Partition function of an Ising spin glass on a random cubic graph

Spins σ = ±1 on sites a to n have H = −ΣJσσ′ over 21 bonds.
J = 1: ab, bc, kl
J = −1: cj, em, jl
J = 2: ai, bg, ck, df, dn, eg, fk, fm, im
J = −2: ag, dh, en, hi, hj, ln
Bound ln Z at kT = 2.

Bounds are rounded outwards (lower ones down, upper ones up), and the gaps between them come from the printed numbers.

As a trial state, keep only the tree ai, bg, ck, dh, dn, eg, en, fk, fm, hi, hj, im, ln. Correlations multiply along it, with t₁ = tanh(1/2) = 0.4621 and t₂ = tanh(1) = 0.7616, so the other bonds' J⟨σσ⟩ are: ab via ihdneg, −t₂⁷; ag via ihdne, 2t₂⁶; bc via gendhimfk, −t₂¹⁰; cj via kfmih, −t₂⁶; df via him, 2t₂⁴; em via ndhi, t₂⁵; jl via hdn, t₂⁴; kl via fmihdn, −t₂⁷. Gibbs–Bogoliubov adds (3t₂⁴ + t₂⁵ + t₂⁶ − 2t₂⁷ − t₂¹⁰)/T to 14 ln 2 + 13 ln cosh(1), so ln Z ≥ 15.892. Retuning the tree's correlations gives 16.547, with fk moving most, to 0.17.

If a random tree contains each bond with probability ρ, then H is the mean of tree models with couplings J/ρ, and convexity bounds ln Z from above. With the two trees
ab, ag, ai, bc, cj, df, dh, dn, eg, fm, im, jl, kl
ag, ai, bg, ck, dh, em, en, fk, fm, hi, hj, im, ln
equally likely, ln Z ≤ 14 ln 2 + 8 ln cosh(1) + 5 ln cosh(2) ≤ 19.800. Weighting all spanning trees by Π|J| makes ρ = |J| times the effective resistance: it runs from about 0.41 on ab to about 0.71 on eg. The unrounded values give 19.559.

Any n sites can hold Σρ ≤ n − 1, and within that limit the best ρ evens out |J|/ρ. The densest part is the whole graph, with Σ|J| = 36 for 13 tree bonds. So ln Z ≤ 14 ln 2 + 13 ln cosh(18/13) ≤ 19.484, whatever the signs.

Splitting Z by the relative signs of some spins merges them into one, which feels the sum of their fields. Each line bounds one branch's ln Z with its own best ρ, after any constant ΣJσσ′/T among the merged spins.
a = b: field c + 2i; 1/2 + 13 ln 2 + 11 ln cosh(29/22) + ln cosh(1) ≤ 17.581
a = −b: field −c − 4g + 2i; −1/2 + 13 ln 2 + ln cosh(2) + 11 ln cosh(31/22) ≤ 18.350
a = b = h: field c − 2d − 2j; 1/2 + 12 ln 2 + 7 ln cosh(9/7) + 2 ln cosh(5/4) + 2 ln cosh(1) ≤ 15.621
a = b = −h: field c + 2d + 4i + 2j; 1/2 + 12 ln 2 + ln cosh(2) + 9 ln cosh(25/18) + ln cosh(1) ≤ 17.382
a = −b = h: field −c − 2d − 4g − 2j; −1/2 + 12 ln 2 + ln cosh(2) + 9 ln cosh(25/18) + ln cosh(1) ≤ 16.382
a = −b = −h: field −c + 2d − 4g + 4i + 2j; −1/2 + 12 ln 2 + 2 ln cosh(2) + 9 ln cosh(3/2) ≤ 18.167
a = b = h = j: field −2d − l; −1/2 + 11 ln 2 + 7 ln cosh(17/14) + 3 ln cosh(1) ≤ 12.6654
a = b = h = −j: field 2c − 2d + l; 3/2 + 11 ln 2 + 6 ln cosh(4/3) + 2 ln cosh(5/4) + 2 ln cosh(1) ≤ 15.5079
a = b = −h = j: field 2d + 4i − l; 3/2 + 11 ln 2 + ln cosh(2) + 7 ln cosh(19/14) + 2 ln cosh(1) ≤ 16.4143
a = b = −h = −j: field 2c + 2d + 4i + l; −1/2 + 11 ln 2 + ln cosh(2) + 8 ln cosh(23/16) + ln cosh(1) ≤ 15.2773
a = −b = h = j: field −2c − 2d − 4g − l; −3/2 + 11 ln 2 + ln cosh(2) + 8 ln cosh(23/16) + ln cosh(1) ≤ 14.2773
a = −b = h = −j: field −2d − 4g + l; 1/2 + 11 ln 2 + ln cosh(2) + 4 ln cosh(11/8) + 3 ln cosh(4/3) + 2 ln cosh(1) ≤ 15.4146
a = −b = −h = j: field −2c + 2d − 4g + 4i − l; 1/2 + 11 ln 2 + 2 ln cosh(2) + 8 ln cosh(25/16) ≤ 18.0735
a = −b = −h = −j: field 2d − 4g + 4i + l; −3/2 + 11 ln 2 + 2 ln cosh(2) + 7 ln cosh(3/2) + ln cosh(1) ≤ 15.1965
The table sums Z over these branches and those of further splits, giving each its own retuned tree for the lower bound. The spins are picked greedily for the upper bound, in an untimed search. Gaps are relative to ln Z − 14 ln 2, which by enumeration is 7.322.
spins merged | ln Z ≥ | ln Z ≤ | gap | time
ab | 16.769 | 18.731 | 27% | 0.1 s
abh | 16.815 | 18.699 | 26% | 0.3 s
abhj | 16.863 | 18.467 | 22% | 0.5 s
abhjn | 16.904 | 18.337 | 20% | 0.6 s
abhjng | 16.906 | 18.234 | 18% | 1 s
abhjngm | 16.939 | 18.242 | 18% | 2 s
abhjngmk | 17.024 | 17.216 | 2.6% | 1 s

Of one ring of 3 bonds, that one is frustrated; of one ring of 4 bonds, none is frustrated. Enumeration gives the levels −30 (×2), −28 (×6), −26 (×4), −24 (×22), … and ln Z = 17.026. Bethe's choice ρ = 1 gives 16.931, which the bounds already show to be too low. At other temperatures, without branching, ln Z is bounded as follows.
T | tree ≥ | exact | reweighted ≤
8 | 10.10 | 10.21 | 10.47
4 | 11.31 | 11.68 | 12.60
1 | 31.01 | 31.08 | 36.75
1/2 | 60.74 | 60.75 | 72.70